H₄³⁺ as an irregular planar cluster, lowest π state: a lower bound from the local energy, built term by term

An electron moves around these fixed nuclei, with positions (x, y, z) in bohr:
  1: charge 1 at (−2.8, −0.1, 0)
  2: charge 1 at (−0.2, 0, 0)
  3: charge 1 at (1.6, −1.2, 0)
  4: charge 1 at (1.3, 1.3, 0)
E is the lowest level that is odd in z. In atomic units, without the constant repulsion between the nuclei, H = −∇²/2 + V, where V is the sum over the nuclei of −(charge)/(distance from the nucleus). The lowest such state is χ = z times a positive function, as it has no nodes beyond those that its symmetry forces. Since ∇²χ = 0, ∇²(χf) = χΔf, where Δf = ∇²f + 2∇χ·∇f/χ.
A variational calculation with many Gaussians gives E ≈ −1.0537 (computed). The task is to prove a lower bound without a basis set.

Terms that are alike share a coefficient, and are written as sums:
  Σ is over all the nuclei
  Σ_A is over nucleus 1
  Σ_B is over nucleus 2
  Σ_C is over nucleus 3
  Σ_D is over nucleus 4
  Σ_K is over the pair (2, 4), 2.0 apart
  Σ_M is over the pair (3, 4), 2.5 apart
  Σ_N is over the pair (1, 2), 2.6 apart
Inside a sum, a is the electron's distance from the first nucleus and b from the second. So |∇a| = 1 and Δa = 4/a, and c = ∇a·∇b is the cosine of the angle between the directions to the two nuclei. Also r² = x² + y² + z².

The local energy of φ = χ exp(−S) is
  W = Hφ/φ = V + ΔS/2 − |∇S|²/2.
For any state ψ of this symmetry, integration by parts gives ⟨ψ|H − W|ψ⟩ = ∫|∇ψ − ψ∇φ/φ|²/2 ≥ 0, so E ≥ inf W (Barta's inequality). Here S must be finite inside the region. It may have cusps, but no kink across a surface, which would add a delta function to W. W is concave in the coefficients of S, so optimizing them is a convex problem with one constraint for each configuration, and only a few constraints are active. Adding a multiple of f to S changes W at the rate Δf/2 − ∇S·∇f. It can raise the best bound by at most its coefficient times the sum of these rates, weighted by the active constraints' Lagrange multipliers. Limits are for ε → 0⁺. Where W diverges, the constraint is that its leading coefficient is not negative, and the rates are those of that coefficient. The rates use the printed coefficients. Multipliers and optimized values are only computed. The multipliers add up to 1, apart from those where W diverges, and negligible ones are left out. “Proved” means that W ≥ the bound was verified for all configurations by interval arithmetic on boxes, with 1/r as a coordinate far away, and with each pole bounded through its coefficient. Proved bounds are rounded down, and the gaps and their percentages come from the bounds and E as printed.

Start with S = α Σ_A(a) + β Σ_B(a) + γ Σ_C(a) + δ Σ_D(a), a product of orbitals on all the nuclei. W's poles at the nuclei must not be negative, so α ≥ 1/2, β ≥ 1/2, γ ≥ 1/2 and δ ≥ 1/2. But far away all the ∇a are parallel, so |∇S|² tends to at least 4, and the best bound is only −2. S needs each cusp only near its own nucleus.

Each new term comes from a scan of simple ones, with additive constants sized from the variational calculation. Every candidate in turn is added, with all the coefficients roughly optimized, and one is picked by how close its bound comes to the computed E, with a penalty for a long formula. The other candidates shown are sampled afterwards, favouring those that gain, but leaving out any that beat it or nearly tie. Pairs of the candidates shown are tried too, though some may be skipped. A pair is kept only if it looks clearly better than those tried that include the term picked and have no tiny coefficient. The search also tries dropping a term that it added earlier, or changing any additive constant in it. These tries are reported only when they are adopted.

Round 1. About 300 candidates are tried for a term ηf, including these:
  f = y/√(10 + r²), Δf = 3r²y/((10 + r²)²√(10 + r²)) − 7y/((10 + r²)√(10 + r²)).
  f = Σ_D(a²/(5 + a)), Δf = Σ_D(10/(5 + a) − 8a/(5 + a)² + 2a²/(5 + a)³).
  f = Σ_K((a − b)²/(a + b)²), Δf = Σ_K(8(a − b)/(a(a + b)²) − 8(a − b)/(b(a + b)²) + 4(1 − c)/(a + b)² − 8(a − b)²/(a(a + b)³) − 8(a − b)²/(b(a + b)³) + 12(1 + c)(a − b)²/(a + b)⁴).
  f = ln(Σ_A(exp(−0.6a)) + 2 Σ_B(exp(−0.6a)) + Σ_C(exp(−0.6a)) + Σ_D(exp(−0.6a))).
  f = Σ_N((a − b)⁴), Δf = Σ_N(16(a − b)³/a − 16(a − b)³/b + 24(1 − c)(a − b)²).
With all the coefficients optimized again:
  f | best η | bound
  y/√(10 + r²) | no gain (meaning under about 1% of what is left to gain)
  Σ_D(a²/(5 + a)) | −0.19 | −1.768
  Σ_K((a − b)²/(a + b)²) | −0.26 | −1.377
  ln(Σ_A(exp(−0.6a)) + 2 Σ_B(exp(−0.6a)) + Σ_C(exp(−0.6a)) + Σ_D(exp(−0.6a))) | −1.0 | −1.069
  Σ_N((a − b)⁴) | −0.0053 | −1.442
Keep ln(Σ_A(exp(−0.6a)) + 2 Σ_B(exp(−0.6a)) + Σ_C(exp(−0.6a)) + Σ_D(exp(−0.6a))), so that S = α Σ_A(a) + β Σ_B(a) + γ Σ_C(a) + δ Σ_D(a) + η ln(Σ_A(exp(−0.6a)) + 2 Σ_B(exp(−0.6a)) + Σ_C(exp(−0.6a)) + Σ_D(exp(−0.6a))).
With η = −1.01, δ = 0.24, γ = 0.224, β = 0.066 and α = 0.156, E ≥ −1.0695 is proved, which leaves a gap of 0.016 to the computed E.
At the optimum, the active constraints are:
  (1) (0.53, 1.14, 1.72), 1.9 from nucleus 4: multiplier 0.59
  (2) (0.39, −2.33, 0.01), 1.7 from nucleus 3: multiplier 0.35
  (3) (0.4, 2.5, 0), 1.5 from nucleus 4: multiplier 0.04
  (4) (−0.5, 0, 0), 0.30 from nucleus 2: multiplier 0.02

Round 2. About 240 candidates are tried for a term ζf, including these:
  f = Σ_C(√(5 + a²)), Δf = Σ_C(5/√(5 + a²) − a²/((5 + a²)√(5 + a²))).
  f = 1/Σ(a), for which, with m for the sum, ∇m = Σ((1)∇a), Δm = Σ(4/a) and Δf = 2|∇m|²/m³ − Δm/m².
  f = Σ_M(1/(a + b)), Δf = Σ_M(−4/(a(a + b)²) − 4/(b(a + b)²) + 4(1 + c)/(a + b)³).
  f = Σ_B(a²/(5 + a)), Δf = Σ_B(10/(5 + a) − 8a/(5 + a)² + 2a²/(5 + a)³).
  f = Σ_K(ln(a + b)), Δf = Σ_K(4/(a(a + b)) + 4/(b(a + b)) − 2(1 + c)/(a + b)²).
One more from the sample is left out, because its weighted sum of rates is unreliable.
With all the coefficients optimized again:
  f | rates at (1), (2), (3), (4) | weighted sum | best ζ | bound
  Σ_C(√(5 + a²)) | −0.12, 0.35, −0.47, 0.20 | 0.037 | 0.060 | −1.0679
  1/Σ(a) | 0.0074, 0.0081, 0.010, −0.14 | 0.0048 | 1.6 | −1.0623
  Σ_M(1/(a + b)) | 0.023, 0.027, 0.032, 0.0074 | 0.024 | 0.22 | −1.0641
  Σ_B(a²/(5 + a)) | 0.040, −0.017, −0.086, 0.82 | 0.031 | 0.21 | −1.0656
  Σ_K(ln(a + b)) | −0.040, −0.16, −0.070, 2.2 | −0.038 | −0.060 | −1.0670
Keep 1/Σ(a), so that S = α Σ_A(a) + β Σ_B(a) + γ Σ_C(a) + δ Σ_D(a) + η ln(Σ_A(exp(−0.6a)) + 2 Σ_B(exp(−0.6a)) + Σ_C(exp(−0.6a)) + Σ_D(exp(−0.6a))) + ζ/Σ(a).
With ζ = 1.6, η = −1.06, δ = 0.23, γ = 0.214, β = 0.101 and α = 0.144, E ≥ −1.0626 is proved, which leaves a gap of 0.0089.
At the optimum, the active constraints are:
  (1) (1.5, 0.2, 2), 2.3 from nucleus 4: multiplier 0.43
  (2) (0.2, 2.7, 0), 1.8 from nucleus 4: multiplier 0.21
  (3) (0.3, −2.5, 0), 1.8 from nucleus 3: multiplier 0.21
  (4) (−1.1, −0.1, 0), 0.91 from nucleus 2: multiplier 0.1
  (5) (0.8, 0, 0), 1.0 from nucleus 2: multiplier 0.05

Round 3. About 230 candidates are tried for a term κf, including these:
  f = x²/(1 + r²)², Δf = 2/(1 + r²)² − 36x²/(1 + r²)³ + 24r²x²/(1 + r²)⁴.
  f = Σ_M(1/(5 + ab)), Δf = Σ_M(−4a/(b(5 + ab)²) − 4b/(a(5 + ab)²) − 2c/(5 + ab)² + 2a²/(5 + ab)³ + 2b²/(5 + ab)³ + 4abc/(5 + ab)³).
  f = x²/(5 + r²)², Δf = 2/(5 + r²)² − 36x²/(5 + r²)³ + 24r²x²/(5 + r²)⁴.
One more from the sample is left out, because its weighted sum of rates is unreliable.
With all the coefficients optimized again:
  f | rates at (1), (2), (3), (4), (5) | weighted sum | best κ | bound
  x²/(1 + r²)² | 0.011, 0.016, 0.021, −1.0, −1.6 | −0.17 | −0.0054 | −1.0616
  Σ_M(1/(5 + ab)) | 0.0094, 0.015, 0.012, 0.0054, −0.072 | 0.0067 | 0.40 | −1.0606
  x²/(5 + r²)² | −0.0033, 0.0071, 0.0084, −0.077, −0.038 | −0.0078 | −0.039 | −1.0622
Keep Σ_M(1/(5 + ab)), so that S = α Σ_A(a) + β Σ_B(a) + γ Σ_C(a) + δ Σ_D(a) + η ln(Σ_A(exp(−0.6a)) + 2 Σ_B(exp(−0.6a)) + Σ_C(exp(−0.6a)) + Σ_D(exp(−0.6a))) + ζ/Σ(a) + κ Σ_M(1/(5 + ab)).
With κ = 0.4, ζ = 1.3, η = −1.08, δ = 0.238, γ = 0.223, β = 0.08 and α = 0.148, E ≥ −1.0609 is proved, which leaves a gap of 0.0072.
At the optimum, the active constraints are:
  (1) (1.1, 0.2, 2), 2.3 from nucleus 4: multiplier 0.36
  (2) (−0.2, 2.7, 0), 2.1 from nucleus 4: multiplier 0.34
  (3) (0.28, −1.15, 0), 1.2 from nucleus 2: multiplier 0.2
  (4) (−4.5, −0.2, 0), 1.7 from nucleus 1: multiplier 0.08
  (5) (0.1, 1.1, 0), 1.1 from nucleus 2: multiplier 0.02

Round 4. About 220 candidates are tried for a term νf, including these:
  f = Σ_N(1/(10 + ab)), Δf = Σ_N(−4a/(b(10 + ab)²) − 4b/(a(10 + ab)²) − 2c/(10 + ab)² + 2a²/(10 + ab)³ + 2b²/(10 + ab)³ + 4abc/(10 + ab)³).
  f = Σ_A(ln(5 + a)), Δf = Σ_A(4/(a(5 + a)) − 1/(5 + a)²).
  f = x²y²/(10 + r²)², Δf = 2x²/(10 + r²)² + 2y²/(10 + r²)² − 52x²y²/(10 + r²)³ + 24r²x²y²/(10 + r²)⁴.
  f = Σ_N(1/(1 + ab)), Δf = Σ_N(−4a/(b(1 + ab)²) − 4b/(a(1 + ab)²) − 2c/(1 + ab)² + 2a²/(1 + ab)³ + 2b²/(1 + ab)³ + 4abc/(1 + ab)³).
With all the coefficients optimized again:
  f | rates at (1), (2), (3), (4), (5) | weighted sum | best ν | bound
  Σ_N(1/(10 + ab)) | 0.0059, 0.0061, −0.017, 0.010, −0.021 | 0.0012 | 1.6 | −1.0594
  Σ_A(ln(5 + a)) | −0.031, −0.014, 0.056, −0.031, 0.068 | −0.0058 | −0.28 | −1.0598
  x²y²/(10 + r²)² | 0.0050, 0.020, 0.0091, 0.021, 0.0098 | 0.012 | 0.052 | −1.0601
  Σ_N(1/(1 + ab)) | 0.031, 0.031, −0.045, 0.077, −0.081 | 0.017 | 0.0069 | −1.0605
Keep Σ_N(1/(10 + ab)), so that S = α Σ_A(a) + β Σ_B(a) + γ Σ_C(a) + δ Σ_D(a) + η ln(Σ_A(exp(−0.6a)) + 2 Σ_B(exp(−0.6a)) + Σ_C(exp(−0.6a)) + Σ_D(exp(−0.6a))) + ζ/Σ(a) + κ Σ_M(1/(5 + ab)) + ν Σ_N(1/(10 + ab)).
With ν = 1.5, κ = 0.7, ζ = 0.5, η = −1.1, δ = 0.24, γ = 0.225, β = 0.077 and α = 0.154, E ≥ −1.0596 is proved, which leaves a gap of 0.0059.
At the optimum, the active constraints are:
  (1) (1.9, 0.3, 2.4), 2.7 from nucleus 4: multiplier 0.38
  (2) (0.05, 1.39, 0.29), 1.3 from nucleus 4: multiplier 0.23
  (3) (0.1, −1.5, 0), 1.5 from nuclei 2 and 3: multiplier 0.18
  (4) (−0.3, −2.7, 0), 2.4 from nucleus 3: multiplier 0.17
  (5) (−4.2, −0.2, 0), 1.4 from nucleus 1: multiplier 0.04
  (6) (ε − 0.2, 0, 0), on nucleus 2: εW → 2β − 0.861η − 0.0439ζ − 0.052ν − 1 (to three digits), multiplier 0.0071

Round 5. About 220 candidates are tried for a term τf, including these:
  f = ln(2 Σ_A(exp(−a)) + Σ_B(exp(−a)) + Σ_C(exp(−a)) + Σ_D(exp(−a))).
  f = Σ_M((a − b)³), Δf = Σ_M(−12a²/b + 48a + 12b²/a − 48b − 12ac + 12bc).
  f = Σ_M(b/(2 + a)), Δf = Σ_M(4/(b(2 + a)) − 4b/(a(2 + a)²) − 2c/(2 + a)² + 2b/(2 + a)³).
  f = Σ_M(b/(5 + a)), Δf = Σ_M(4/(b(5 + a)) − 4b/(a(5 + a)²) − 2c/(5 + a)² + 2b/(5 + a)³).
  f = x²/(5 + r²)².
With all the coefficients optimized again:
  f | rates at (1), (2), (3), (4), (5), (6) | weighted sum | best τ | bound
  ln(2 Σ_A(exp(−a)) + Σ_B(exp(−a)) + Σ_C(exp(−a)) + Σ_D(exp(−a))) | 0.43, −0.50, −0.32, 0.34, −0.082, −1.4 | 0.035 | 0.045 | −1.0586
  Σ_M((a − b)³) | 0.44, −7.6, 3.8, 4.7, 0.10, 0 | −0.094 | no gain
  Σ_M(b/(2 + a)) | −0.023, 0.23, −0.26, −0.13, −0.035, 0 | −0.026 | −0.013 | −1.0592
  Σ_M(b/(5 + a)) | −0.025, 0.14, −0.097, −0.086, −0.043, 0 | −0.011 | −0.043 | −1.0591
  x²/(5 + r²)² | −0.00018, 0.021, 0.020, 0.0055, 0.00072, 0 | 0.0093 | 0.17 | −1.0583
Keep x²/(5 + r²)², so that S = α Σ_A(a) + β Σ_B(a) + γ Σ_C(a) + δ Σ_D(a) + η ln(Σ_A(exp(−0.6a)) + 2 Σ_B(exp(−0.6a)) + Σ_C(exp(−0.6a)) + Σ_D(exp(−0.6a))) + ζ/Σ(a) + κ Σ_M(1/(5 + ab)) + ν Σ_N(1/(10 + ab)) + τx²/(5 + r²)².
With τ = 0.17, ν = 1.6, κ = 0.76, ζ = 0.6, η = −1.11, δ = 0.2394, γ = 0.224, β = 0.079 and α = 0.152, E ≥ −1.0585 is proved, which leaves a gap of 0.0048.

So far, S = 0.152 Σ_A(a) + 0.079 Σ_B(a) + 0.224 Σ_C(a) + 0.2394 Σ_D(a) − 1.11 ln(Σ_A(exp(−0.6a)) + 2 Σ_B(exp(−0.6a)) + Σ_C(exp(−0.6a)) + Σ_D(exp(−0.6a))) + 0.6/Σ(a) + 0.76 Σ_M(1/(5 + ab)) + 1.6 Σ_N(1/(10 + ab)) + 0.17x²/(5 + r²)²
gives E ≥ −1.0585. The gap is 0.46% of the binding energy, −E.

The search went further. Those steps are left out, as each gained little or was not proved, but they did lead to a better bound. The best one proved is E ≥ −1.0579, which leaves a gap of 0.0042, and comes from
  S = 0.1533 Σ_A(a) + 0.0473 Σ_B(a) + 0.2254 Σ_C(a) + 0.241 Σ_D(a) − 1.21 ln(Σ_A(exp(−0.6a)) + 2 Σ_B(exp(−0.6a)) + Σ_C(exp(−0.6a)) + Σ_D(exp(−0.6a))) + 0.74/Σ(a) + 0.7 Σ_M(1/(5 + ab)) + 0.9 Σ_N(1/(10 + ab)) + 0.15x²/(5 + r²)² + 0.04 ln(2 Σ_A(exp(−a)) + Σ_B(exp(−a)) + Σ_C(exp(−a)) + Σ_D(exp(−a))).